A Delsarte–Yudin test of the tensor product of simplices with 5 and 6 vertices as a ground state of exp(−r²) on S¹⁹

N = 30 classical particles lie on the unit sphere in ℝ²⁰, and r is the chord between two. The energy E sums exp(−r²) over all 435 pairs, and E₀ is its minimum. The candidate is the tensor products of unit vectors to the vertices of regular simplices of 5 and 6 points.

Bounds are rounded outwards (lower ones down, upper ones up). Unlike other decimals, differences from a bound (also as percentages) use its printed value.

Inner products multiply. Changing a factor contributes −1/4 and −1/5 respectively, in 4 and 5 ways.

With t = x·y = 1 − r²/2, a pair has f(t) = exp(2t − 2). The zonal polynomials of S¹⁹ are P₁ = t, P₂ = (20t² − 1)/19, P₃ = (22t³ − 3t)/19, P₄ = (176t⁴ − 44t² + 1)/133, P₅ = (208t⁵ − 80t³ + 5t)/133, … Decimals are calculated from unrounded values, and then rounded.
t | partners n | f | P₂ | P₃ | P₄ | P₅
−1/4 | 4 | 0.082085 | 1/76 | 13/608 | −17/2128 | −13/8512
−1/5 | 5 | 0.090718 | −1/95 | 53/2375 | −299/83125 | −1333/415625
1/20 | 20 | 0.149569 | −1/20 | −31/4000 | 67/10000 | 361/200000
So E/N = ½ Σ n f = 1.8867. The candidate's structure factors S_k = 1 + Σ n P_k are S₁ = 0, S₂ = 0, S₃ = 99/95, S₄ = 7209/6650, S₅ = 16857/16625, so it's a 2-design. Any configuration's S_k are sums of squares, and for h = Σ c_k P_k,
2E/N = 30c₀ − h(1) + Σ n (f − h) + Σ_(k≥1) c_k S_k.
A bound needs h ≤ f and c₁, c₂, … ≥ 0.

Interpolating f at its own −1/4, −1/4, −1/5, −1/5, 1/20, 1/20 gives Newton coefficients 0.082085, 0.16417, 0.169782, 0.115087, 0.0644967, 0.0277801, and h = 0.14947 + 0.296046 P₁ + 0.278075 P₂ + 0.16493 P₃ + 0.0665829 P₄ + 0.0177632 P₅. It proves E₀/N ≥ 1.7556, and misses the candidate by (c₃S₃ + c₄S₄ + c₅S₅)/2 ≈ 0.131.

In an ideal 2-design, the 29 partners would have Σt = −1, Σt² = 1/2. Radau quadrature puts them at −1 and the root of 56t + 1, with weights 0.49, 28.51. The divided differences of f at −1, −1/56, −1/56 are
order 0: 0.0183156, 0.130587, 0.130587
order 1: 0.114313, 0.261174
order 2: 0.149532
Newton's products expand as
t + 1 = 1 + P₁
(t + 1)(t + 1/56) = 19/280 + (57/56) P₁ + (19/20) P₂
So h = 0.142775 + 0.266515 P₁ + 0.142055 P₂. The slack f − h = (t + 1)(t + 1/56)² f⁽³⁾(ξ)/6 is nonnegative, like every derivative of f. Hence E₀/N ≥ (30c₀ − h(1))/2 ≈ (30 × 0.142775 − 0.551345)/2, and
1.8659 ≤ E₀/N ≤ 1.8867.

These bounds differ by 0.0208, which is 7.4% of the 0.281 saved over random positions. Of the slack, 39.3% comes from t = −1/4, 33.1% from t = −1/5 and 27.6% from t = 1/20. The candidate is not a ground state: numerical descent reaches a verified E/N ≤ 1.8769, which is below the candidate's E/N by 0.00980, or 47% of the gap. So 1.8659 ≤ E₀/N ≤ 1.8769.

Lower degrees give 1.831 (degree 1, contacts at −0.034).